Relaxation rate of a birth–death process with stimulated and spontaneous emission

A count n = 0, 1, 2, … rises by one at rate b(n) = 6n/(n + 1) + (n + 1) (saturating self-activation + stimulated and spontaneous emission) and falls by one at rate d(n) = 4n (decay). Bound the generator's gap Δ, with no cut-off on n.

Bounds are rounded outwards (lower ones down, upper ones up), and the constant B in Hardy's inequality is rounded up. Percentages come from the printed bounds.

For any observable f, the differences f(n+1) − f(n) decay under a tridiagonal matrix whose row n is −d(n), a(n) = b(n) + d(n+1), −b(n+1). Constants drop out, so its lowest level is Δ. A positive trial vector with successive ratios v(n) gives Chen's Barta-type bound Δ ≥ inf κ(n), κ = a(n) − d(n)/v(n−1) − b(n+1)v(n).
With v = 1, κ = (3n² + 9n)/[(n + 1)(n + 2)], and runs 0, 2, 2.5, 2.7, 2.8, 20/7, …. Its least value is at n = 0, and gives no bound.

From π(n+1)/π(n) = b(n)/d(n+1), the equilibrium π runs 0.6296, 0.1574, 0.0984, 0.0574, 0.0305, 0.0149, 0.0068, 0.0030, …, with median 0. Hardy's inequality gives Δ ≥ 1/(4B), where B is the largest product of a tail's probability and the resistance Σ1/(πb) between it and the median. From the unrounded π, the largest is 0.213 × 2.86 for n ≥ 2. So Δ ≥ 1/(4 × 0.61) ≥ 0.409.

To force κ ≥ x, take p(n) = b(n+1)v(n) from the pivots p(n) = a(n) − x − b(n)d(n)/p(n−1):
n | b | d | a | p at x = 1.61, rounded down | at 1.63, up
0 | 1 | 0 | 5 | 3.39 | 3.37
1 | 5 | 4 | 13 | 5.49 | 5.44
2 | 7 | 8 | 19 | 7.18 | 7.08
3 | 8.5 | 12 | 24.5 | 8.68 | 8.47
4 | 9.8 | 16 | 29.8 | 10.1 | 9.66
5 | 11 | 20 | 35 | 11.6 | 10.6
6 | 85/7 | 24 | 281/7 | 13.4 | 11.1
7 | 13.25 | 28 | 45.25 | – | 10.2
8 | 43/3 | 32 | 151/3 | – | 3.74
9 | 15.4 | 36 | 55.4 | – | −94.4
As p(6) ≥ b(7), continue with v = 1. Then κ(7 + j) − 1.61 ≥ (139j² + 2363j + 9408)/[100(j + 8)(j + 9)] ≥ 0, so Δ ≥ 1.61. The pivot −94.4 shows that a finite block has a level at or below 1.63, so Δ ≤ 1.63.

The same two tests, with x optimized:
pivots kept | tail v | Δ ≥ | Δ ≤ | width over the best upper bound | seconds
2 | 1 | 0.999 | 3.01 | 124% | 0.07
5 | 1 | 1.577 | 1.80 | 14% | 0.06
7 | 1 | 1.6138 | 1.661 | 2.9% | 0.06
9 | 1 | 1.61947 | 1.6285 | 0.56% | 0.08
11 | 1 | 1.62026 | 1.6218 | 0.095% | 0.07
14 | 1 | 1.62037 | 1.62046 | 0.0056% | 0.08
16 | 1 | 1.62038 | 1.62040 | 0.0012% | 0.07

So 1.62038 ≤ Δ ≤ 1.62040, a width of 0.0012% of the upper bound. Hardy reaches 25% of that bound. The test function n has ⟨b⟩/Var n ≈ 3.21/1.83, about 1.08 times that bound (uncertified).